Electron capture from Be³⁺ (n = 2) into Al¹²⁺ (n = 5)

An electron in ℝ³ has H = −½Δ − 13/r_A − 4/r_B in atomic units, with A and B fixed R apart. In ξ = (r_A+r_B)/R and η = (r_B−r_A)/R, the level 6hσ of AlBe¹⁶⁺ has axial angular momentum m = 0, no node in ξ and 5 nodes in η, and 7iσ has one more in η (the names are those of the united atom). How close do their energies E come for 5 ≤ R ≤ 9?

Bounds are rounded outwards (lower ones down, upper ones up). Percentages and the tables' bounds on the gap come from the printed numbers.

A's n = 5 parabolic state with n₁ = 0, n₂ = 4 has E ≈ −169/50 − 4/R − 120/(13R²) − 3600/(169R³), and B's n = 2 state with n₂ = 1 has E ≈ −2 − 13/R − 39/(4R²) − 39/(8R³). To order 1/R these uncertified curves meet at 9/(69/50) = 6.52, and with all their terms at 6.28. Their combinations have 4 + 1 = 5 or 6 nodes in η.

With E = −2p²/R², 2r_Ar_B(H−E) is the sum of X = −∂(ξ²−1)∂ + p²(ξ²−1) − 17Rξ on ξ > 1 and Y = −∂(1−η²)∂ + p²(1−η²) − 9Rη on |η| < 1. Both levels use X's lowest eigenvalue α, with Y's sixth or seventh β. Those never coincide, so 6hσ and 7iσ can't cross. As α + β grows with p and vanishes at a level, the level is above a trial energy exactly when α + β > 0 there. On Laguerre and Legendre series, X and Y are diagonal plus a sum of squares. Dropping the squares beyond a cut gives exact floors under α and β, and zeroing the coefficients beyond it gives ceilings.
At R = 7 and p = 10.1, 6hσ has α ≤ −104.4 and β ≤ 102.2, so α + β ≤ −2.2, and 7iσ has α ≥ −104.5 and β ≥ 105.4, so α + β ≥ 0.9. In Y, 102.0(1−η²) − 63.00η crests at η = −0.31 with the value 111.7, 9.5 above 6hσ's β ≈ 102.2, so the electron has to tunnel from B to A.

At 7, cuts at N Laguerre and L Legendre terms give:
N | L | 6hσ | 7iσ | apart by at least | time
2 | 8 | [−23.5, −4.0] | [−16.0, −3.1] | overlap | 7 ms
2 | 10 | [−10.00, −4.13] | [−8.74, −3.67] | overlap | 7 ms
2 | 12 | [−6.50, −4.16] | [−4.47, −3.98] | overlap | 7 ms
2 | 14 | [−4.44, −4.24] | [−4.15, −4.07] | 0.09 | 7 ms
2 | 16 | [−4.307, −4.270] | [−4.131, −4.085] | 0.139 | 9 ms
3 | 18 | [−4.274, −4.273] | [−4.088, −4.087] | 0.185 | 10 ms

From 5 to 9 the two trade places. The last column has each one's probability (uncertified) of being on B's side of the crest in Y's potential.
R | 6hσ | 7iσ | gap ≤ | on B
5 | [−5.20, −5.19] | [−4.41, −4.40] | 0.80 | 0.59, 0.38
6 | [−4.65, −4.64] | [−4.31, −4.30] | 0.35 | 0.50, 0.46
7 | [−4.2734, −4.2733] | [−4.0875, −4.0874] | 0.186 | 0.13, 0.83
8 | [−4.10, −4.09] | [−3.82, −3.81] | 0.29 | 0.01, 0.97
9 | [−3.99, −3.98] | [−3.59, −3.58] | 0.41 | <0.01, 0.99

A table says nothing between its rows, but the product RE falls as R grows, by the virial theorem. So on a stretch [x, y] the gap is at least (y × 7iσ's floor at y − x × 6hσ's ceiling at x)/y. For instance,
on [8.33, 9], (8.33×4.05 − 9×3.59)/9 ≥ 0.158;
on [7.86, 8.33], (7.86×4.11 − 8.33×3.74)/8.33 ≥ 0.138;
on [7.52, 7.86], (7.52×4.16 − 7.86×3.85)/7.86 ≥ 0.130;
on [7.06, 7.27], (7.06×4.258 − 7.27×4.013)/7.27 ≥ 0.122;
on [6.87, 7.06], (6.87×4.308 − 7.06×4.072)/7.06 ≥ 0.120;
on [6.67, 6.87], (6.67×4.369 − 6.87×4.122)/6.87 ≥ 0.119;
on [5.52, 6.09], (5.52×4.89 − 6.09×4.3)/6.09 ≥ 0.132;
on [5, 5.52], (5×5.19 − 5.52×4.38)/5.52 ≥ 0.321.
11 stretches prove a gap of at least 0.100, 29 stretches (0.4 s) prove 0.170, and 62 stretches (0.9 s) prove 0.182. So the least gap is in [0.182, 0.186], which fixes it to 2.2%; its top end is 9.3% of Be³⁺'s n = 2 binding energy.